Finite-size gap criteria for a 5-state chain with a matrix-product ground state

On an infinite chain with the states |0⟩, |1⟩, |2⟩, |3⟩, |4⟩, Ω has amplitudes ⋯A(s₁)A(s₂)⋯, where
A(0) = [[2,0,0], [0,−1,0], [0,0,1]]
A(1) = [[0,0,0], [0,1,0], [0,0,1]]
A(2) = [[0,0,2], [1,0,0], [0,1,0]]
A(3) = [[0,0,0], [0,0,0], [1,0,0]]
A(4) = [[0,2,0], [0,0,−1], [−1,0,0]]
In H = Σhᵢ, each h projects 2 adjacent sites on the kernel of their density matrix in Ω. Bound the bulk gap Δ.

All bounds are rounded outwards (lower ones down, upper ones up). The percentage width comes from the printed bounds.

The entries of A(s₁)A(s₂) give the 2-site states that occur in Ω:
(1,1): 4|00⟩ + 2|23⟩ − 2|24⟩ + 2|42⟩
(1,2): 4|04⟩ + 2|22⟩ − 2|40⟩ + 2|41⟩
(1,3): 4|02⟩ + 2|20⟩ + 2|21⟩ − 2|44⟩
(2,1): −|02⟩ + |12⟩ + 2|20⟩ − |43⟩ + |44⟩
(2,2): |00⟩ − |01⟩ − |10⟩ + |11⟩ + 2|24⟩ − |42⟩
(2,3): |04⟩ − |14⟩ + 2|22⟩ − |40⟩ − |41⟩
(3,1): |03⟩ − |04⟩ + |13⟩ − |14⟩ + |22⟩ + 2|30⟩ − 2|40⟩
(3,2): |02⟩ + |12⟩ − |20⟩ + |21⟩ + 2|34⟩ − 2|44⟩
(3,3): |00⟩ + |01⟩ + |10⟩ + |11⟩ − |24⟩ + 2|32⟩ − 2|42⟩
They span 9 of 25 dimensions. Products of length 2 span all 3×3 matrices and 3 sites have exactly 9 zero-energy states. So on any longer stretch those differ only by their end indices, and Ω is the infinite chain's only one. The range of h is the orthogonal complement, spanned by these vectors:
|31⟩
|33⟩
|01⟩ − |10⟩; |10⟩ + |11⟩ − |32⟩; |01⟩ + |24⟩ + |32⟩ + |42⟩; |00⟩ − |11⟩ − 2|23⟩; |01⟩ + |10⟩ − |11⟩ + 2|23⟩ + |24⟩ − |32⟩ − |42⟩
|02⟩ − |21⟩ + |34⟩ + |44⟩; |12⟩ − |21⟩ − |34⟩ − |44⟩; |20⟩ − |21⟩ + |34⟩ + 2|43⟩; |12⟩ − |20⟩ + 2|21⟩ − |34⟩ + |44⟩
|03⟩ − |13⟩; |03⟩ + |13⟩ − |30⟩; |04⟩ − |22⟩ + |30⟩ − |41⟩; |14⟩ + |22⟩ + |30⟩ + |40⟩; 2|14⟩ − |40⟩ − |41⟩

H² is H plus anticommutators, and only those of overlapping terms can be negative. Projectors obey {h₁,h₂} ≥ −c(h₁ + h₂), where c² is the largest eigenvalue x < 1 of h₁h₂. Its distinct blocks with such an x above 0:
On the 40 states connected to |000⟩ h₁ and h₂ have ranks 25 and 25; x = 0.752
On the 41 states connected to |002⟩ h₁ and h₂ have ranks 26 and 26; x = 0.780
On the 42 states connected to |003⟩ h₁ and h₂ have ranks 27 and 27; x = 0.800
So c ≤ 0.895: H² ≥ (1 − 2c)H has coefficient −0.79 and fails.

Finite-size criteria. Let εₘ be the least nonzero level of m consecutive terms. Here ε₃ ≥ 0.1159, so for weights wⱼ the translates of (Σwⱼhⱼ)² sum to at least ε₃(Σwⱼ)²H/3, by Cauchy–Schwarz. That sum counts the products of terms n apart with weight qₙ = Σwⱼwⱼ₊ₙ. Compared with q₁H², it lacks only products of commuting terms, which are ≥ 0, and h² = h bounds its excess.
Knabe's flat weights: w = (1, 1, 1), q = (3, 2, 1), so 2H² + H ≥ (3²/3)·0.1159H, which is empty unless ε₃ > 1/3.
Gosset and Mozgunov's j(m + 1 − j): w = (3, 4, 3), q = (34, 24, 9), so 24H² + 10H ≥ (10²/3)·0.1159H, which is empty unless ε₃ > 3/10.

The transfer map E(X) = ΣA(s)XA(s)ᵀ is [[4,4,4], [1,2,1], [2,1,2]] on X₁₁,X₂₂,X₃₃ and [[−2,−2,2], [1,0,1], [−2,2,2]] on X₁₂,X₂₃,X₃₁ (likewise transposed). From x(x − 1)(x − 7)(x³ − 16)² = 0 its top eigenvalue is λ = 7, with left eigenvector L = diag(1, 1, 1) and right R = diag(24, 7, 11). The next in modulus is 2.52, so the correlation length is 0.979.

One site has density matrix [[114,4,0,0,0], [4,18,0,0,0], [0,0,75,0,0], [0,0,0,24,−24], [0,0,0,−24,63]]/294. A single mode Σₓe^(ikx)(Oₓ − ⟨O⟩)Ω is orthogonal to Ω, so Δ is at most its energy f/S, where f and S are the Fourier sums over all x of ⟨O₀†HOₓ⟩ and of the connected Cₓ = ⟨O₀†Oₓ⟩. Cₓ and S come from unrounded values. The 9 best distinct bounds from the |s⟩⟨t|, with k the best multiple of π/2 or π/3 for each O:
O | ⟨O⟩ | C₀, C₁, C₂ | f | k | S | Δ ≤
|0⟩⟨0| | 19/49 | 570/2401, 108/2401, 0 | 0.214 + 0.0455 cos k | 0 | 786/2401 | 0.793
|0⟩⟨1| | 2/147 | 0.0610, 0.00856, 23/21609 | 0.0531 + 0.00108 cos k | 0 | 0.0806 | 0.673
|0⟩⟨2| | 0 | 25/98, 11/686, −26/2401 | 0.18918 + 0.0061751 cos k | π/2 | 0.27781 | 0.681
|0⟩⟨3| | 0 | 4/49, 8/343, 16/2401 | 0.05193 + 0.01375 cos k | 0 | 0.1465 | 0.449
|0⟩⟨4| | 0 | 3/14, −19/2058, −26/2401 | 0.14505 + 0.013641 cos k | 2π/3 | 0.23991 | 0.577
|2⟩⟨0| | 0 | 19/49, 11/686, −26/2401 | 0.274 − 0.0381 cos k | 0 | 0.408 | 0.579
|2⟩⟨1| | 0 | 3/49, 1/294, 26/7203 | 0.0600 − 0.000328 cos k | 0 | 0.0780 | 0.766
|2⟩⟨3| | 0 | 4/49, 0, −8/2401 | 0.07006 − 0.01342 cos k | 0 | 60/763 | 0.721
|2⟩⟨4| | 0 | 3/14, −44/1029, −88/7203 | 0.1846 − 0.04534 cos k | 2π/3 | 0.2919 | 0.711
Optimizing a plane wave of one tensor B that replaces the A's on 1, 2, 3 sites (36, 180, 900 parameters, 9.9 s) gives Δ ≤ 0.154, 0.141, 0.140 at k = 11π/16.

The lower bounds from each length follow, but no length makes a finite-size criterion positive. A semidefinite program also finds a γ for which H² − γH splits into positive m-term pieces and positive distant products, so Δ ≥ γ.
m | largest matrix | εₘ ≥ | unknowns in the program | γ | seconds
2 | 42 | 0.1056 | 42 | fails (≈ −0.48) | 0.09
3 | 209 | 0.1159 | 2226 | 0.102 | 7

So 0.102 ≤ Δ ≤ 0.140, a width of 27% of the upper bound.